Effective mass along ∇x from the ground state's density, in a tetragonal lattice with space group P4/nbm

In the infinite continuum, H = −∇² + (∇²√ρ)/√ρ has ground state √ρ, where

ρ = 1 − 0.1 C₁ − 0.5 C₂
C₁ = cos z
C₂ = sin 2x cos y sin z − cos x sin 2y sin z

The coordinates are the phases of the reciprocal basis vectors, in which ∇² = ∂x² + ∂y² + 0.25∂z². For small k along ∇x the lowest band is φ|k|². Bound φ = m/m*, which is also a mean-field condensate's superfluid fraction at this density.

Bounds and percentage ranges are rounded outwards (lower limits down, upper ones up). Percentages come from the printed numbers.

For periodic u, the state √ρ exp(iκ(x + u)) has energy κ²J, where J = ⟨ρ|∇(x + u)|²⟩ is a mean over the cell. The best u is exact to order κ², so φ = min J. Subdividing the cell proves 0.22 ≤ ρ ≤ 1.78, so φ ≥ 0.22. By Cauchy–Schwarz, any conserved current also gives a lower bound. A uniform one gives φ ≥ 1/⟨1/ρ⟩ ≥ 0.91, and straight streamlines (Leggett) the mean of each line's harmonic mean, φ ≥ 0.92. At fixed x, ρ averages to 1, so no u(x) improves on φ ≤ 1.

Any u has a residual r = ∇·ρ∇(x + u), and correcting it would lower J by exactly ⟨r (−∇·ρ∇)⁻¹ r⟩. Replacing ρ there by its extremes puts the minimum between J − R/0.22 and J − R/1.78, where R = ⟨r (−∇²)⁻¹ r⟩. These 20 waves are needed, with −∇²f = tf:

wave | t | mean square
f₁ = cos 2x cos y sin z | 5.25 | 1/8
f₂ = sin x sin 2y sin z | 5.25 | 1/8
f₃ = cos x sin y | 2 | 1/4
f₄ = cos x sin y cos 2z | 3 | 1/8
f₅ = sin 2x | 4 | 1/2
f₆ = sin 2x cos 2z | 5 | 1/4
f₇ = cos 2x cos y sin 2z | 6 | 1/8
f₈ = sin x sin 2y sin 2z | 6 | 1/8
f₉ = cos 3x sin y | 10 | 1/4
f₁₀ = cos x sin 3y | 10 | 1/4
f₁₁ = cos 3x sin y cos 2z | 11 | 1/8
f₁₂ = cos x sin 3y cos 2z | 11 | 1/8
f₁₃ = sin 4x | 16 | 1/2
f₁₄ = sin 4x cos 2z | 17 | 1/4
f₁₅ = cos 3x sin 3y | 18 | 1/4
f₁₆ = cos 3x sin 3y cos 2z | 19 | 1/8
f₁₇ = sin 4x cos 2y | 20 | 1/4
f₁₈ = sin 2x cos 4y | 20 | 1/4
f₁₉ = sin 4x cos 2y cos 2z | 21 | 1/8
f₂₀ = sin 2x cos 4y cos 2z | 21 | 1/8

∇x·∇C₁ = 0 and ∇x·∇C₂ = 2 f₁ + f₂. So u = 0 has r = −f₁ − 0.5 f₂ and R = 1²×(1/8)/5.25 + 0.5²×(1/8)/5.25 ≈ 0.02976, giving 0.864 ≤ φ ≤ 0.984, which gains nothing from below. Next vary u in f₁ and f₂.

−∇·(C₁∇f₁) = (11/4) f₇
−∇·(C₂∇f₁) = −(1/8) f₃ + (3/16) f₄ − (5/8) f₉ − (5/8) f₁₀ + (11/16) f₁₁ + (11/16) f₁₂ + f₁₃ − (17/16) f₁₄ − (9/8) f₁₅ + (19/16) f₁₆ + (5/4) f₁₇ − (21/16) f₁₉
−∇·(C₁∇f₂) = (11/4) f₈
−∇·(C₂∇f₂) = (1/8) f₃ − (3/16) f₄ − (1/4) f₅ + (5/16) f₆ − (5/8) f₉ + (5/8) f₁₀ + (11/16) f₁₁ − (11/16) f₁₂ − (9/8) f₁₅ + (19/16) f₁₆ + (5/4) f₁₈ − (21/16) f₂₀

With coefficients c₁ and c₂, J = 1 + 0.25 c₁ + 0.125 c₂ + 0.65625 c₁² + 0.65625 c₂². Near its minimum, u = −0.19 f₁ − 0.1 f₂ has J ≈ 0.97025 and
r = −0.0025 f₁ + 0.025 f₂ + 0.005625 f₃ − 0.0084375 f₄ + 0.0125 f₅ − 0.015625 f₆ − 0.05225 f₇ − 0.0275 f₈ + 0.090625 f₉ + 0.028125 f₁₀ − 0.0996875 f₁₁ − 0.0309375 f₁₂ − 0.095 f₁₃ + 0.1009375 f₁₄ + 0.163125 f₁₅ − 0.1721875 f₁₆ − 0.11875 f₁₇ − 0.0625 f₁₈ + 0.1246875 f₁₉ + 0.065625 f₂₀.
Then R ≈ 0.00181 (its largest parts being 20% from f₁₅, 16% from f₁₃ and 11% from f₉), so 0.9620 ≤ φ ≤ 0.9693. The best u has the symmetry of ∇x·∇ρ, and all such waves up to a cutoff give:

symmetrized waves in u | J ≤ | φ ≥ | φ ≤ | width/(1 − φ) | time
13 with t ≤ 5.25 | 0.9703 | 0.9622 | 0.9693 | 22% | 0.9 ms
32 with t ≤ 10 | 0.9700 | 0.9631 | 0.9691 | 19% | 0.7 ms
71 with t ≤ 17 | 0.9694 | 0.9648 | 0.9688 | 13% | 1 ms
163 with t ≤ 29 | 0.96828 | 0.96754 | 0.96819 | 2.0% | 2 ms
367 with t ≤ 50 | 0.968089 | 0.967990 | 0.968077 | 0.27% | 7 ms

So 1.032975 ≤ m*/m ≤ 1.033069. The table's percentages take 1 − φ as 0.031923. Second order in ρ − 1 gives 1 − 0.02976, which is provably too high, by 6.7% to 7.1% of 1 − φ. Along ∇z, φ lies in [0.9918, 0.9919], so that direction is lighter.

Changing the modulation gives:

ρ | second order | certified φ
1 − 0.05 C₁ − 0.25 C₂ | 0.9926 | [0.9924, 0.9925]
1 − 0.5 C₂ | 0.9702 | [0.9681, 0.9682]
1 − 0.1 C₁ | 1 | 1